Spectral gap of a quantum graph with ten vertices and eleven wires

The wires are AB, BD, BE, CE, CF, EH, FG, FI, GJ of length 1; BC, BG of length 3. The Hamiltonian is −d²/dx², with ψ continuous and outgoing slopes that add up to zero at each vertex, so λ₁ = 0. Bound the gap λ₂. Which wire's length matters most?

Bounds are rounded outwards (lower ones down, upper ones up). Percentages and ratios come from the printed bounds.

Cutting AB, BD, EH, FI or GJ disconnects the graph, so rearrangement compares it only with an interval of the same length 15 (Nicaise): λ₂ ≥ π²/225 ≥ 0.0438.

From above, take ψ linear on each wire, with A = −6, B = −5, C = 0, D = −6, E = −4, F = 6, G = 8, H = −5, I = 7, J = 10.

wire | ℓ | ∫ψ′² | ∫ψ | ∫ψ²
AB | 1 | 1 | −11/2 | 91/3
BC | 3 | 25/3 | −15/2 | 25
BD | 1 | 1 | −11/2 | 91/3
BE | 1 | 1 | −9/2 | 61/3
BG | 3 | 169/3 | 9/2 | 49
CE | 1 | 16 | −2 | 16/3
CF | 1 | 36 | 3 | 12
EH | 1 | 1 | −9/2 | 61/3
FG | 1 | 4 | 7 | 148/3
FI | 1 | 1 | 13/2 | 127/3
GJ | 1 | 4 | 9 | 244/3
all | 15 | 389/3 | 1/2 | 1097/3

With its mean removed, λ₂ ≤ (389/3)/(1097/3 − (1/2)²/15) = 7780/21939 ≤ 0.3547.

On all such functions, ∫ψ′² − 0.33∫ψ² has the diagonal (0.89, 2.677, 1.783, 0.89, 2.67, 2.67, 1.783, 0.89, 0.89, 0.89) and the off-diagonals −1.055 for ℓ = 1 and −0.4983 for ℓ = 3. Of its pivots 0.890, 1.43, 1.61, 0.025, −48.2, 2.44, 1.90, 0.769, 0.352, 0.085, one is negative, so these functions' gap exceeds 0.33. The rest of a general ψ vanishes at the vertices, adds its energy without a cross term, and costs at least π²/9. By Cauchy–Schwarz, 1/λ₂ ≤ 1/0.33 + 9/π², so λ₂ ≥ 0.2536. Dividing the wires into equal elements, the same two arguments give:

length | nodes | lower | upper | width/upper | time
1 | 14 | 0.332 | 0.344 | 3.5% | 1 ms
1/2 | 29 | 0.3338 | 0.3367 | 0.86% | 1 ms
1/4 | 59 | 0.33421 | 0.33493 | 0.21% | 3 ms
1/8 | 119 | 0.33431 | 0.33449 | 0.054% | 8 ms

On a wire of length ℓ, a solution of energy k² is fixed by its end values, which allows an exact count. The number of levels below k² is Σ⌊kℓ/π⌋ plus the number of negative Gaussian pivots of the vertex matrix with diagonal Σ cot kℓ and off-diagonals −1/sin kℓ.

Here every kℓ is below π, so only the pivots count.

k | pivots, A to J | count
0.57822 | 1.53, 2.08, 2.41, −0.406, 16.8, 4.02, 3.02, 1.17, 0.562, 3.0×10⁻⁵ | 1
0.57823 | 1.53, 2.08, 2.41, −0.407, 16.8, 4.02, 3.02, 1.17, 0.562, −5.5×10⁻⁵ | 2

The count alone gives 0.334338 ≤ λ₂ ≤ 0.334350, and its lower bound is 7.6 times the first one.

Shortening a wire cannot lower λ₂. Here each in turn loses a length of 1/2.

wire | trial ψ at its vertices | new λ₂ ≥ | new λ₂ ≤ | change of midpoint
BG | −5, 8 | 0.37134 | 0.37135 | +11%
CF | 0, 6 | 0.39881 | 0.39882 | +19%
BC | −5, 0 | 0.34440 | 0.34441 | +3.0%
CE | 0, −4 | 0.35307 | 0.35308 | +5.6%
FG | 6, 8 | 0.36508 | 0.36509 | +9.2%
GJ | 8, 10 | 0.37219 | 0.37220 | +11%
AB | −6, −5 | 0.34613 | 0.34614 | +3.5%
BD | −5, −6 | 0.34613 | 0.34614 | +3.5%
BE | −5, −4 | 0.34391 | 0.34392 | +2.9%
EH | −4, −5 | 0.34204 | 0.34205 | +2.3%
FI | 6, 7 | 0.35135 | 0.35136 | +5.1%

Among these, the largest rise is 19%, for CF.